Certifying the spin gap of a C₁₁H₁₁ radical with one pentagon in the Hubbard model

The molecule is C₁₁H₁₁, with the SMILES [CH2]C(=C)C=C1C=CC(=C)C1=C. Its 11 carbons, numbered in that order, have one π orbital each, and the 11 bonds are 1–2–3, 4–5–6–7–8–9, 10–11, 2–4, 5–10 and 8–10. The Hamiltonian is H = −t Σ hᵢⱼ + U Σ nᵢ↑nᵢ↓, where hᵢⱼ = Σσ (c†ᵢσ cⱼσ + h.c.) hops along a bond. Here t = 1 and U = 3, so energies are in units of t.

For 11 π electrons in this finite lattice model, E(S) is the lowest energy with total spin S. Which spin lies lowest, and by how much?

Bounds are rounded outwards (lower ones down, upper ones up). Gaps and percentages come from the rounded numbers.

The Hückel levels are −2.3288, −1.7787, −1.1130, −1, −0.3190, 0, 0.3849, 0.5584, 1.5604, 1.8880 and 2.1478, so 11 free electrons leave an open shell, with one in the orbital at 0. That level is spanned by |1⟩ − |3⟩. The odd ring on atoms 5, 6, 7, 8 and 10 puts the graph outside Lieb's theorem. The table has the first four of the six possible spins.

S | multiplets | free electrons | E(S) ≤ (Lanczos vector)
1/2 | 104,544 | −13.08 | −7.199
3/2 | 81,675 | −12.38 | −6.804
5/2 | 24,200 | −10.82 | −6.041
7/2 | 2,904 | −8.14 | −4.458

The trial states suggest Δ = E(3/2) − E(1/2) ≈ 0.395, but a positive lower bound on Δ needs a lower bound on E(3/2) above −7.199. We minimize ⟨H⟩ over moments for which ⟨A†B⟩ is a positive semidefinite matrix, and verify the dual solution in interval arithmetic. The sector enters as ⟨A†Z⟩ = 0 for Z = Σnᵢ − 11 and the total Sᶻ − S and S⁺, which annihilate a multiplet's top state. Moments are averaged over the symmetry (1↔3). Rung 0 draws A and B from 1, cᵢσ, nᵢ, nᵢ↑nᵢ↓, cᵢ↑cᵢ↓ and the spins Sᵢ, and each later rung adds a family, all together with adjoints, spin-rotated images and i ↔ j.

rung | added | moments | seconds | E(1/2) ≥ | E(3/2) ≥ | Δ ≥ | Δ ≤
0 | – | 625 and 625 | 0.9 | −13.072 | −12.316 | −5.117 | 6.268
1 | nᵢ↓cᵢ↑ on the 11 atoms | 899 and 899 | 1.2 | −8.026 | −7.565 | −0.366 | 1.222
2 | Sᶻᵢcⱼ↑ + S⁻ᵢcⱼ↓ on the 11 bonds | 1927 and 1927 | 9.5 | −7.525 | −7.149 | 0.050 | 0.721
3 | Sᶻᵢcₖ↑ + S⁻ᵢcₖ↓ on the 15 pairs i, k two bonds apart | 4404 and 4404 | 79 | −7.363 | −7.047 | 0.152 | 0.559

Rung 2 is the first to prove Δ > 0, and the last bracket is 103% as wide as the expected gap. For the other spins, rung 1 without the condition on S⁺ gives E(S) ≥ −6.632 for all S ≥ 5/2. So the ground state is a doublet, and these bounds put every other spin at least 0.152 higher. The differences of each rung's two lower bounds, 0.461, 0.376 and 0.316 from rung 1 on, are only estimates. At rung 2, a rotation-invariant mixture with only ⟨S²⟩ ≥ 15/4 has 972 moments and gives E(3/2) ≥ −7.584, a loss of 0.435. Keeping Sᶻ = 3/2 but dropping the condition on S⁺ gives −7.157, a loss of 0.008.

Some uncertified moments at rung 3, beside the symmetry-averaged trial states', are:

moment | S = 1/2, optimum | S = 1/2, trial | S = 3/2, optimum | S = 3/2, trial
⟨Sᶻ₁⟩ | 0.267 | 0.300 | 0.358 | 0.373
⟨Sᶻ₂⟩ | −0.072 | −0.088 | −0.091 | −0.116
⟨Sᶻ₄⟩ | 0.057 | 0.058 | 0.220 | 0.295
⟨Sᶻ₅⟩ | −0.024 | −0.041 | 0.038 | 0.054
⟨Sᶻ₆⟩ | 0.016 | 0.022 | 0.081 | 0.065
⟨Sᶻ₇⟩ | −0.012 | −0.029 | 0.131 | 0.219
⟨Sᶻ₈⟩ | 0.002 | 0.006 | −0.002 | −0.049
⟨Sᶻ₉⟩ | 0.002 | −0.015 | 0.248 | 0.250
⟨h₁₂⟩ | 1.046 | 1.082 | 0.989 | 0.993
⟨h₂₄⟩ | 0.861 | 0.766 | 0.967 | 0.978
⟨h₄₅⟩ | 1.208 | 1.270 | 0.914 | 0.717
⟨h₅₆⟩ | 0.865 | 0.793 | 1.026 | 1.217
⟨h₅,₁₀⟩ | 0.737 | 0.693 | 0.812 | 0.746
⟨h₆₇⟩ | 1.302 | 1.362 | 1.030 | 0.825
⟨h₇₈⟩ | 0.832 | 0.762 | 0.970 | 1.045
⟨h₈₉⟩ | 1.308 | 1.372 | 1.075 | 1.150
electrons per orbital at −1.0000 | 1.819 | 1.818 | 1.754 | 1.744
electrons per orbital at −0.3190 | 1.567 | 1.641 | 1.140 | 1.074
electrons per orbital at 0.0000 | 1.002 | 1.000 | 1.000 | 1.000
electrons per orbital at 0.3849 | 0.366 | 0.326 | 0.735 | 0.955
electrons per orbital at 0.5584 | 0.287 | 0.268 | 0.445 | 0.292

For other values of U the first rungs give these lower bounds on Δ.

U | E(1/2) ≤ | E(3/2) ≤ | difference | rung 1 | rung 2
1 | −10.684 | −10.128 | 0.556 | 0.355 | 0.459
2 | −8.736 | −8.271 | 0.465 | −0.047 | 0.226
4 | −6.016 | −5.680 | 0.336 | −0.577 | −0.065
8 | −3.448 | −3.253 | 0.195 | −0.725 | −0.171
16 | −1.796 | −1.694 | 0.102 | −0.495 | −0.109